9 to 46 fermions held together by a Coulomb-plus-linear potential in two dimensions

N identical fermions move in the two-dimensional continuum at zero total momentum, with H = Σpᵢ²/2m + Σv(rᵢⱼ) over all pairs and v(r) = r − 0.5/r. Units are ħ = m = 1. They have three spin states. Bound the bottom E of the spectrum when these hold 3 + 3 + 3, 4 + 4 + 3, 7 + 7 + 6 or 16 + 15 + 15 particles.

Bounds are rounded outwards (lower ones down, upper ones up), with each boson energy in the summary rounded up. Gaps come from the printed numbers.

Pairs. At zero total momentum H is the sum over pairs of ap² + v with a = 2/N (Hall–Post), so an even pair is above that operator's lowest even level, and an odd pair above its lowest odd one. Even pairs outnumber odd ones by at most Σ(column − row) over the Young diagram whose columns are the spin populations.
Stars. H is also half the sum, over each choice of a central particle, of the others moving independently around it in ap² + v with a = 1/(N − 1) (Lévy-Leblond). They must fill its levels by Pauli's rule. Let Fₙ be the sum of the lowest n states; labels such as 1p count the levels within a partial wave. A spin state with n particles then contributes [(N − n)Fₙ + nFₙ₋₁]/2.
Upper bounds come from determinants of oscillator orbitals, the lowest being exp(−r²/2s), filled in the order x, y, xx, xy, …. With Q quanta, their internal kinetic energy is (Q + (N − 1))/2s, and their potential energy is a sum of Talmi integrals Iₖ, the means of v in the densities r²ᵏ exp(−r²/2s). As v is concave in r², any tangent α + λr² lies above it, and that solvable problem bounds E from the same side (envelope theory).

N = 3 + 3 + 3. At a = 2/9 the even and odd levels are at least −0.724 and 1.172. The diagram gives 0, so at least 18 of the 36 pairs are odd, and E ≥ 18 × (−0.724) + 18 × 1.172 ≥ 8.06. At a = 1/8 the lowest states are at or above −1.760 (1s) and 0.716 (1p ×2), so E ≥ 9 F₃ + 4.5 F₂ = 9 × (−0.328) + 4.5 × (−1.044) ≥ −7.65. The determinant has Q = 6 and ⟨H⟩ = 7/s + 15I₀ + 15I₁ + 6I₂. At s = 0.227, I₀, I₁, … ≈ −0.7181, 0.2381, 0.6264, so ⟨H⟩ ≈ 30.84 − 3.44 and E ≤ 27.40. The tangent at r = 0.958 has α ≈ −0.3039 and λ ≈ 0.8063, so E ≤ 36α + 14√(18λ) ≤ 42.40.

N = 4 + 4 + 3. At a = 2/11 the even and odd levels are at least −1.038 and 1.012. The diagram gives −5, so at least 30 of the 55 pairs are odd, and E ≥ 25 × (−1.038) + 30 × 1.012 ≥ 4.41. At a = 1/10 the lowest states are at or above −2.306 (1s), 0.539 (1p ×2) and 0.714 (2s), so E ≥ 7 F₄ + 8 F₃ + 1.5 F₂ = 7 × (−0.514) + 8 × (−1.228) + 1.5 × (−1.767) ≥ −16.08. The determinant has Q = 10 and ⟨H⟩ = 10/s + (1257/64)I₀ + (403/16)I₁ + (75/32)I₂ + (99/16)I₃ + (105/64)I₄. At s = 0.212, I₀, I₁, … ≈ −0.78394, 0.18510, 0.57163, 0.83702, 1.0480, so ⟨H⟩ ≈ 47.170 − 2.497 and E ≤ 44.68. The tangent at r = 0.988 has α ≈ −0.2651 and λ ≈ 0.7653, so E ≤ 55α + 20√(22λ) ≤ 67.49.

N = 7 + 7 + 6. At a = 1/10 the even and odd levels are at least −2.306 and 0.539. The diagram gives −38, so at least 114 of the 190 pairs are odd, and E ≥ 76 × (−2.306) + 114 × 0.539 ≥ −113.9. At a = 1/19 the lowest states are at or above −4.646 (1s), −0.007 (1p ×2), 0.093 (2s), 0.767 (1d ×2) and 0.960 (2p ×2), so E ≥ 13 F₇ + 14 F₆ + 3 F₅ = 13 × (−2.073) + 14 × (−3.033) + 3 × (−3.800) ≥ −80.9. The determinant has Q = 30 and ⟨H⟩ = 24.5/s + ⟨V⟩. At s = 0.151, ⟨H⟩ ≈ 162.3 − 20.8 and E ≤ 141.5. The tangent at r = 0.949 has α ≈ −0.3158 and λ ≈ 0.8194, so E ≤ 190α + 49√(40λ) ≤ 220.6.

N = 16 + 15 + 15. At a = 1/23 the even and odd levels are at least −5.664 and −0.190. The diagram gives −285, so at least 660 of the 1035 pairs are odd, and E ≥ 375 × (−5.664) + 660 × (−0.190) ≥ −2250. At a = 1/45 the lowest states are at or above −11.206 (1s), −0.998 (1p ×2), −0.954 (2s), 0.089 (1d ×2), 0.199 (2p ×2), 0.243 (3s), 0.595 (1f ×2), 0.728 (2d ×2), 0.831 (3p ×2) and 0.874 (4s), so E ≥ 15 F₁₆ + 39 F₁₅ + 15 F₁₄ = 15 × (−8.155) + 39 × (−9.029) + 15 × (−9.860) ≥ −623. The determinant has Q = 125 and ⟨H⟩ = 85/s + ⟨V⟩. At s = 0.0958, ⟨H⟩ ≈ 887 − 181 and E ≤ 706. The tangent at r = 0.921 has α ≈ −0.3538 and λ ≈ 0.8629, so E ≤ 1035α + 170√(92λ) ≤ 1149.

Summary. The first bound puts every pair in the even level. The gap is between the best lower bound and the upper one, relative to the trial state's kinetic energy.
N | no Pauli rule | parity | stars | upper bound | gap
3 + 3 + 3 | −26.07 | 8.06 | −7.65 | 27.40 | 63% (parity)
4 + 4 + 3 | −57.09 | 4.41 | −16.08 | 44.68 | 85% (parity)
7 + 7 + 6 | −438.2 | −113.9 | −80.9 | 141.5 | 137% (stars)
16 + 15 + 15 | −5863 | −2250 | −623 | 706 | 150% (stars)
Subtracting the energy of a Gaussian state of as many bosons proves that antisymmetry costs at least 8.06 + 17.21 = 25.27 for N = 9, 4.41 + 40.69 = 45.10 for N = 11, −80.9 + 335.9 = 255.0 for N = 20 and −623 + 4584 = 3961 for N = 46.